A two-dimensional exciton with Rashba coupling in both bands

In effective atomic units, H = ½p² + 1.5(σ_xp_y − σ_yp_x) − 0.2(τ_xp_y − τ_yp_x) − 1/r describes the relative motion at zero total momentum, with Pauli matrices σ and τ for the two carriers and no exchange. Enclose E, the lowest level with J_z = L_z + (σ_z + τ_z)/2 = 2, in the 2D continuum.

Bounds, including intermediate ones, are rounded outwards (lower ones down, upper ones up), and each ε up to which W ≥ 0 is proved is rounded down. Gaps and percentages come from the printed numbers.

Without the attraction, H₀ has the lowest band ½p² − √((1.7p_y)² + (1.7p_x)²). Its minimum is at |p| = 1.7, where the energy is E₀ = −1.7²/2 = −1.445.

Absorbing the coupling into a matrix gauge field costs at most (2.89 + 2.89)/2, so the diamagnetic inequality gives E ≥ −2 − 2.89 = −4.89. Giving 0.14p² to the attraction puts its lowest level in this sector, n = 3/2, at −(2/9)/0.28. Then the band of H₀ − 0.14p² starts at −1.7²/1.44 = −289/144. Together, E ≥ −2.8006. From above, the trial function r e^(−λr) with n, m, spin = 3/2, 1, ↑↑ has ⟨H⟩ = 0.5λ² − (2/3)λ, and λ = 0.67 gives E ≤ −0.2222.

To prove E ≥ ε, show that H − ε has no negative eigenvalue. For a share t of the kinetic energy, write H − ε = [t(p² + λ²)/2 − 1/r] + W. The bracket is diagonal in the Sturmians, which are Coulomb functions with the common exponent λ and ⟨1/r⟩ = 1. Its entries are tλn − 1, with n = radial nodes + |m| + ½, so only the first few are negative. If W ≥ 0, then W ≥ WP(PWP)⁻¹PW for any projector P (Aronszajn), and with P on a few Sturmians that leaves a finite matrix. For one function φ, with w = ⟨s, Wφ⟩ on each Sturmian s, the determinant changes sign, so that one negative eigenvalue is lifted, if ⟨φ, Wφ⟩ + Σw²/(tλn − 1) < 0. Sturmians left out of a table have w = 0.

Take t = 0.232, λ = 2.2 and ε = −2.45. Then the band of H₀ − 0.116p² starts at −1.7²/1.536 ≥ −1.88152. That is at least ε + tλ²/2 = −1.88856, so W ≥ 0. For the single Sturmian φ with n, m, spin = 3/2, 1, ↑↑,
  Wφ = [2.5344/r + 0.03 + 1.5(σ_xp_y − σ_yp_x) − 0.2(τ_xp_y − τ_yp_x)]φ.
The table has each operator's element between s and φ at λ = 1. By scaling, w is their sum with the weights 0.03/2.2 ≈ 0.013636, 1.5 and −0.2, plus 2.5344 for s = φ.
s (n, m, spin) | overlap | σ_xp_y − σ_yp_x | τ_xp_y − τ_yp_x | w | tλn − 1 | w²/(tλn − 1)
3/2, 1, ↑↑ | 3/2 | 0 | 0 | 2.555 | −0.2344 | −27.85
5/2, 1, ↑↑ | −√3/2 | 0 | 0 | −0.01181 | 0.276 | 5.1e-4
5/2, 2, ↑↓ | 0 | 0 | √3 | −0.3464 | 0.276 | 0.4348
5/2, 2, ↓↑ | 0 | √3 | 0 | 2.598 | 0.276 | 24.46
The last column and ⟨φ, Wφ⟩ = 2.555 add up to −0.40 < 0. That lifts the bracket's only negative entry, so E ≥ −2.45.

Now P takes all Sturmians with n ≤ N. The upper bound is Rayleigh–Ritz's in the same shells, with its own λ, and both are checked in interval arithmetic.
N | functions | λ | t | lower | upper | gap/binding | seconds, given λ
3/2 | 1 | 2.2 | 0.232 | −2.45 | −0.2 | 3.2 | 0.009
5/2 | 4 | 2.1 | 0.201 | −2.26 | −1.79 | 0.67 | 0.009
7/2 | 8 | 2.1 | 0.188 | −2.196 | −2.063 | 0.19 | 0.009
11/2 | 16 | 2.1 | 0.179 | −2.1560 | −2.1400 | 0.023 | 0.01
15/2 | 24 | 2.1 | 0.177 | −2.15050 | −2.1486 | 0.0027 | 0.01
21/2 | 36 | 2.1 | 0.177 | −2.149797 | −2.149734 | 8.9e-5 | 0.01
29/2 | 52 | 2.1 | 0.177 | −2.14977322 | −2.14977267 | 7.8e-7 | 0.01
The binding energy obeys 0.70477267 ≤ E₀ − E ≤ 0.70477322, and relative gaps use its lower end. The earlier lower bounds fall short of the best upper one by 389% (diamagnetic inequality), 92% (shared kinetic energy) and 43% (one-function projection).

Perturbation theory from −2/9 adds −4.58 (|m| = 2) at second order. Its total, −4.80, is below the best lower bound by 376% of the binding energy.

At N = 21/2 and λ = 2.1, a small t leaves more Sturmians with tλn < 1, and a large t makes W ≥ 0 fail sooner:
t | 1/(tλ) | W ≥ 0 is proved up to ε = | lower
0.02 | 23.8 | −1.5186 | none found
0.04 | 11.9 | −1.5935 | none found
0.1 | 4.76 | −1.8261 | −2.14995
0.177 | 2.69 | −2.1461 | −2.149797
0.35 | 1.36 | −2.9949 | −2.996

The best Ritz function's moments (uncertified), with the first trial's in brackets, are ⟨1/r⟩ ≈ 0.929 (0.447), ⟨r⟩ ≈ 1.34 (2.99), ⟨σ_xp_y − σ_yp_x⟩ ≈ −2.00 (0), ⟨τ_xp_y − τ_yp_x⟩ ≈ 1.85 (0), ⟨σ_z⟩ ≈ 0.0633 (1.00) and ⟨σ·τ⟩ ≈ −0.864 (1.00). The weights of abs(m) = 1, 2 and 3 are 0.3707, 0.4798 and 0.1495.

Other levels, bounded the same way:
sector | level | lower | upper | level − E ≥ | ≤
J_z = 0, even mirror parity | 1 | −3.41865 | −3.41855 | −1.26888 | −1.26877
J_z = 0, odd mirror parity | 1 | −4.28385 | −4.28384 | −2.13408 | −2.13406
J_z = 1 | 1 | −3.92871 | −3.92870 | −1.77894 | −1.77892

The sector's lowest level of H + g(σ_xp_y − σ_yp_x) is concave in g, and its slope is the mean ⟨σ_xp_y − σ_yp_x⟩. So the chords between lower bounds at ±g and E ≤ −2.14977267 enclose that mean.
g | lower at g | lower at −g | mean ≥ | ≤
0.4 | −3.02711780 | −1.42691856 | −2.20 | −1.80
0.04 | −2.23054450 | −2.07054686 | −2.020 | −1.980
0.005 | −2.15978513 | −2.13978554 | −2.0025 | −1.9974